Which excitation classes a density-matrix bound needs: silicon tetrachloride (SiCl₄), (8e, 8o)

The model geometry is Td, with these bond lengths in Å: each Si–Cl 2.01. H is the Coulomb Hamiltonian of 8 electrons in the 8 natural orbitals of a ¹A₁ CASSCF/cc-pVDZ solution, with 37 inner orbitals (15 a₁, 4 a₂, 9 b₁, 9 b₂) kept full. This finite model is defined by its integrals in double precision, and its lower bounds say nothing about the continuum.

Orbitals (C2v labels; main atomic weights; outer means beyond the valence shells):
1 (a₁): σ(Si–Cl); Cl 3p 61%, Si 3s 32%
2 (a₁): σ(Si–Cl); Cl 3p 80%, Si 3p 16%
3 (b₁): σ(Si–Cl1, Si–Cl2); Cl1/Cl2 3p 80%, Si 3p 16%
4 (b₂): σ(Si–Cl3, Si–Cl4); Cl3/Cl4 3p 80%, Si 3p 16%
5 (a₁): σ*(Si–Cl); Si 3s 47%, Cl 3p 37%, non-valence 10%
6 (a₁), 7 (b₁), 8 (b₂): partly outer

The determinant Φ with occupations |22220000⟩ lies at −2127.1475 hartree. E is H's lowest singlet eigenvalue, in millihartree (mEh) from there, and −E will be called the correlation energy. If operators are sorted by whether each index is filled or empty in Φ, which classes tighten the lower bound?

Energy bounds are rounded outwards (lower ones down, upper ones up). The gaps and percentages that follow come from the printed numbers.

⟨H⟩ is linear in the one- and two-electron density matrices (the moments), so its minimum under conditions that every state obeys is a lower bound, here certified in interval arithmetic. The minimizing moments are called the optimum. With annihilators a, occupations n = a†a and their total N, ⟨B†B⟩ ≥ 0 for any linear combination B of monomials aa (D), a†a† (Q) or a†a (G). For aaa (T1) or a†aa (T2), the three-electron terms cancel in ⟨B†B + BB†⟩ ≥ 0. The moments are spin-invariant, and obey the sum rules ⟨X(N − 8)⟩ = ⟨XS_z⟩ = 0 for X = 1 or a†a.

Full CI (492 ¹A₁ functions) gives a state Ψ with the leading weights |22220000⟩ 0.970, |12211001⟩ 0.0028, |11221100⟩ 0.0028, |12121010⟩ 0.0028, |21120110⟩ 0.0018, |21210101⟩ 0.0018 and occupations 1.985, 1.985, 1.985, 1.985, 0.023, 0.013, 0.013, 0.013. Ψ proves E ≤ −42.4186 and is numerically exact, so a lower bound's gap to that is its own slack. DQG gives E ≥ −44.98 in 0.1 s, a gap of 2.5614 mEh, or 6.0% of the correlation energy.

Write o for an annihilator on the filled orbitals 1, 2, 3 and 4, and v for one on the empty 5, 6, 7 and 8. The column Φ has ⟨B†B⟩, or ⟨B†B + BB†⟩, in Φ for a monomial B on distinct spin orbitals. Moments are uncertified. Barring one class of monomials from the B of DQG gives:
class | monomials | Φ | E ≥ without it | factor on the gap
oo (D) | C(8,2) = 28 | 1 | −45.91 | ×1.36
ov (D) | 8×8 = 64 | 0 | −45.45 | ×1.18
vv (D) | C(8,2) = 28 | 0 | −46.19 | ×1.47
o†o† (Q) | C(8,2) = 28 | 0 | −45.40 | ×1.16
o†v† (Q) | 8×8 = 64 | 0 | −45.11 | ×1.05
v†v† (Q) | C(8,2) = 28 | 1 | −45.33 | ×1.14
o†o (G) | 8×8 = 64 | 0 | −47.58 | ×2.02
o†v (G) | 8×8 = 64 | 0 | −159.6 | ×45.7
v†o (G) | 8×8 = 64 | 1 | −159.5 | ×45.7
v†v (G) | 8×8 = 64 | 0 | −47.43 | ×1.96

Without vv, the optimum violates D, for example on orbitals 1 [σ(Si–Cl)] and 7, 8 [partly outer]. Take B₁ = a₁↓a₁↑, B₂ = a₈↓a₈↑ and B₃ = a₇↓a₇↑.
rounded mean of | Ψ | optimum
B₁†B₁ = n₁↑n₁↓ | 0.9873 | 0.9904
B₂†B₂ = n₈↑n₈↓ | 0.0026 | 0.0029
B₃†B₃ = n₇↑n₇↓ | 0.0026 | 0.0029
B₁†B₂ = a†₁↑a†₁↓a₈↓a₈↑ | −0.0180 | −0.0506
B₁†B₃ = a†₁↑a†₁↓a₇↓a₇↑ | −0.0180 | −0.0506
B₂†B₃ = a†₈↑a†₈↓a₇↓a₇↑ | 0.0003 | −0.0025
For B = B₁ + 7B₂ + 7B₃, the last column gives ⟨B†B⟩ = 0.9904 + 49×0.0029 + 49×0.0029 − 14×0.0506 − 14×0.0506 − 98×0.0025 = −0.3872, against 0.7675 in Ψ.

Without o†o†, the optimum violates Q, for example on orbitals 3 [σ(Si–Cl1, Si–Cl2)] and 4 [σ(Si–Cl3, Si–Cl4)]. Take B₁ = a†₄↑a†₄↓ and B₂ = a†₃↑a†₃↓.
rounded mean of | Ψ | optimum
B₁†B₁ = (1−n₄↑)(1−n₄↓) = 1 − n₄↑ − n₄↓ + n₄↑n₄↓ | 0.004 | 0.002
B₂†B₂ = (1−n₃↑)(1−n₃↓) = 1 − n₃↑ − n₃↓ + n₃↑n₃↓ | 0.004 | 0.002
B₁†B₂ = a₄↓a₄↑a†₃↑a†₃↓ = a†₃↑a†₃↓a₄↓a₄↑ | 0.001 | −0.006
In the last column the cross term's size exceeds the Cauchy–Schwarz limit √(0.002×0.002) = 0.002. For B = B₁ + B₂, ⟨B†B⟩ = 0.002 + 0.002 − 2×0.006 = −0.008, against 0.010 in Ψ.

Without o†v, the optimum violates G, for example on orbitals 1 [σ(Si–Cl)], 4 [σ(Si–Cl3, Si–Cl4)], 5 [σ*(Si–Cl)] and 8 [partly outer]. Take B₁ = a†₅↓a₁↓, B₂ = a†₈↑a₄↑ and B₃ = a†₁↑a₅↑.
rounded mean of | Ψ | optimum
B₁†B₁ = n₁↓(1−n₅↓) = n₁↓ − n₁↓n₅↓ | 0.986 | 0.973
B₂†B₂ = n₄↑(1−n₈↑) = n₄↑ − n₄↑n₈↑ | 0.990 | 0.972
B₃†B₃ = (1−n₁↑)n₅↑ = n₅↑ − n₁↑n₅↑ | 0.005 | 0.027
B₁†B₂ = a†₁↓a₅↓a†₈↑a₄↑ = −a†₁↓a†₈↑a₅↓a₄↑ | −0.002 | 0.000
B₁†B₃ = a†₁↓a₅↓a†₁↑a₅↑ = a†₁↑a†₁↓a₅↓a₅↑ | −0.035 | −0.163
B₂†B₃ = a†₄↑a₈↑a†₁↑a₅↑ = a†₁↑a†₄↑a₈↑a₅↑ | 0.012 | 0.163
For B = B₁ − B₂ + 5B₃, the last column gives ⟨B†B⟩ = 0.973 + 0.972 + 25×0.027 − 2×0.000 − 10×0.163 − 10×0.163 = −0.640, against 1.635 in Ψ.

Now add one three-index class to DQG. An eigenvalue is the least value of a condition's mean square over B with coefficients of norm 1, here at the DQG optimum (– if above −10⁻⁵).
class | monomials | Φ | eigenvalue | E ≥ | gap closed
ooo (T1) | C(8,3) = 56 | 1 | – | −44.98 | 0%
oov (T1) | C(8,2)×8 = 224 | 0 | −0.0017 | −43.837 | 45%
ovv (T1) | 8×C(8,2) = 224 | 0 | −0.0014 | −43.995 | 38%
vvv (T1) | C(8,3) = 56 | 1 | – | −44.98 | 0%
o†oo (T2) | 8×C(8,2) = 224 | 0 | −0.00054 | −44.95 | 1.2%
o†ov (T2) | 8×8×8 = 512 | 0 | −0.0027 | −43.686 | 51%
o†vv (T2) | 8×C(8,2) = 224 | 1 | – | −44.98 | 0%
v†oo (T2) | 8×C(8,2) = 224 | 1 | – | −44.98 | 0%
v†ov (T2) | 8×8×8 = 512 | 0 | −0.0017 | −43.710 | 50%
v†vv (T2) | 8×C(8,2) = 224 | 0 | −0.00020 | −44.97 | 0.4%

Within o†ov, the DQG optimum violates T2, for example on orbitals 1 [σ(Si–Cl)] and 5 [σ*(Si–Cl)]. For B = a†₁↓a₅↑a₁↑ (braces are anticommutators), {B†, B} = n₁↑(1−n₁↓)n₅↑ + (1−n₁↑)n₁↓(1−n₅↑) = n₁↓ − n₁↑n₁↓ + n₁↑n₅↑ − n₁↓n₅↑ has the mean 0.0030 in Ψ, but −0.0015 in that optimum. Alone, this inequality gives E ≥ −44.85, closing 5.1% of the gap.

Two classes in the same B also bring their cross terms. The best six of the 21 pairs within T1 or T2:
pair | their separate shares | E ≥ | gap closed
o†vv with v†ov | 0% and 50% | −43.153 | 71%
o†ov with v†vv | 51% and 0.4% | −43.188 | 70%
o†oo with v†ov | 1.2% and 50% | −43.257 | 67%
o†ov with v†ov | 51% and 50% | −43.320 | 65%
o†ov with v†oo | 51% and 0% | −43.332 | 64%
oov with vvv | 45% and 0% | −43.361 | 63%

Across o†vv and v†ov, the DQG optimum violates T2, for example on orbitals 2 [σ(Si–Cl)], 3 [σ(Si–Cl1, Si–Cl2)], 5 [σ*(Si–Cl)] and 6, 7 [partly outer]. Take B₁ = a†₃↓a₇↑a₅↑, B₂ = a†₇↓a₆↑a₃↑, B₃ = a†₇↓a₇↑a₂↑ and B₄ = a†₆↓a₇↑a₃↑, with {B₁†, B₂} = 0.
rounded mean of | Ψ | DQG
{B₁†, B₁} = (1−n₃↓)n₅↑n₇↑ + n₃↓(1−n₅↑)(1−n₇↑) = n₃↓ − n₃↓n₅↑ − n₃↓n₇↑ + n₅↑n₇↑ | 0.98085 | 0.98205
{B₂†, B₂} = n₃↑n₆↑(1−n₇↓) + (1−n₃↑)(1−n₆↑)n₇↓ | 0.00683 | 0.00790
{B₃†, B₃} = n₂↑n₇↑(1−n₇↓) + (1−n₂↑)(1−n₇↑)n₇↓ | 0.00399 | 0.00247
{B₄†, B₄} = n₃↑(1−n₆↓)n₇↑ + (1−n₃↑)n₆↓(1−n₇↑) | 0.00223 | 0.00137
{B₁†, B₃} = −[n₇↑ + (1−n₇↑)]a†₅↑a†₇↓a₃↓a₂↑ = −a†₅↑a†₇↓a₃↓a₂↑ | 0.02034 | 0.02076
{B₁†, B₄} = −[n₇↑ + (1−n₇↑)]a†₅↑a†₆↓a₃↓a₃↑ = −a†₅↑a†₆↓a₃↓a₃↑ | 0.02034 | 0.02076
{B₂†, B₃} = [(1−n₇↓) + n₇↓]a†₃↑a†₆↑a₇↑a₂↑ = a†₃↑a†₆↑a₇↑a₂↑ | −0.00312 | −0.00398
{B₂†, B₄} = −[n₃↑ + (1−n₃↑)]a†₆↑a†₆↓a₇↓a₇↑ = −a†₆↑a†₆↓a₇↓a₇↑ | −0.00131 | −0.00275
{B₃†, B₄} = −[n₇↑ + (1−n₇↑)]a†₂↑a†₆↓a₇↓a₃↑ = −a†₂↑a†₆↓a₇↓a₃↑ | 0.00127 | 0.00067
For B = B₁ − 11B₂ − 14B₃ − 15B₄, the last column gives ⟨B†B + BB†⟩ = 0.98205 + 121×0.00790 + 196×0.00247 + 225×0.00137 − 28×0.02076 − 30×0.02076 − 308×0.00398 − 330×0.00275 + 420×0.00067 = −0.32570, against 1.05149 in Ψ. Alone, this 4×4 block gives E ≥ −44.93, closing 2.0% of the gap.

Across o†ov and v†vv, the DQG optimum violates T2, for example on orbitals 1 [σ(Si–Cl)], 5 [σ*(Si–Cl)] and 6 [partly outer]. Take B₁ = a†₅↓a₆↓a₅↑ and B₂ = a†₁↓a₆↓a₁↑.
rounded mean of | Ψ | DQG
{B₁†, B₁} = n₅↑(1−n₅↓)n₆↓ + (1−n₅↑)n₅↓(1−n₆↓) = n₅↓ − n₅↑n₅↓ + n₅↑n₆↓ − n₅↓n₆↓ | 0.00872 | 0.00824
{B₂†, B₂} = n₁↑(1−n₁↓)n₆↓ + (1−n₁↑)n₁↓(1−n₆↓) | 0.00480 | 0.00077
{B₁†, B₂} = [n₆↓ + (1−n₆↓)]a†₁↓a†₅↑a₅↓a₁↑ = a†₁↓a†₅↑a₅↓a₁↑ | −0.00222 | −0.00325
In the last column the cross term's size exceeds the Cauchy–Schwarz limit √(0.00824×0.00077) = 0.00252. For B = B₁ + 2B₂, ⟨B†B + BB†⟩ = 0.00824 + 4×0.00077 − 4×0.00325 = −0.00168, against 0.01904 in Ψ. Alone, this 2×2 block gains next to nothing.

From the best pair, classes are added according to the eigenvalue that they expose at the last optimum.
added | eigenvalue | spin-adapted operators | E ≥ | gap over −E | DQG gap closed | seconds
o†vv, v†ov | −0.0019 | 280 | −43.153 | 1.7% | 71% | 0.2
o†ov | −0.00046 | 472 | −42.915 | 1.2% | 81% | 0.5
o†oo | −0.00015 | 560 | −42.6166 | 0.47% | 92% | 0.8
v†oo | −0.00006 | 648 | −42.5574 | 0.33% | 95% | 1.0
v†vv | −0.00005 | 736 | −42.4442 | 0.060% | 99.0% | 1.2
ooo, oov, ovv, vvv | not calculated | 960 | −42.4442 | 0.060% | 99.0% | 1.4

With 29% of the operators, o†vv and v†ov bring 72% of what all of T1 and T2 bring.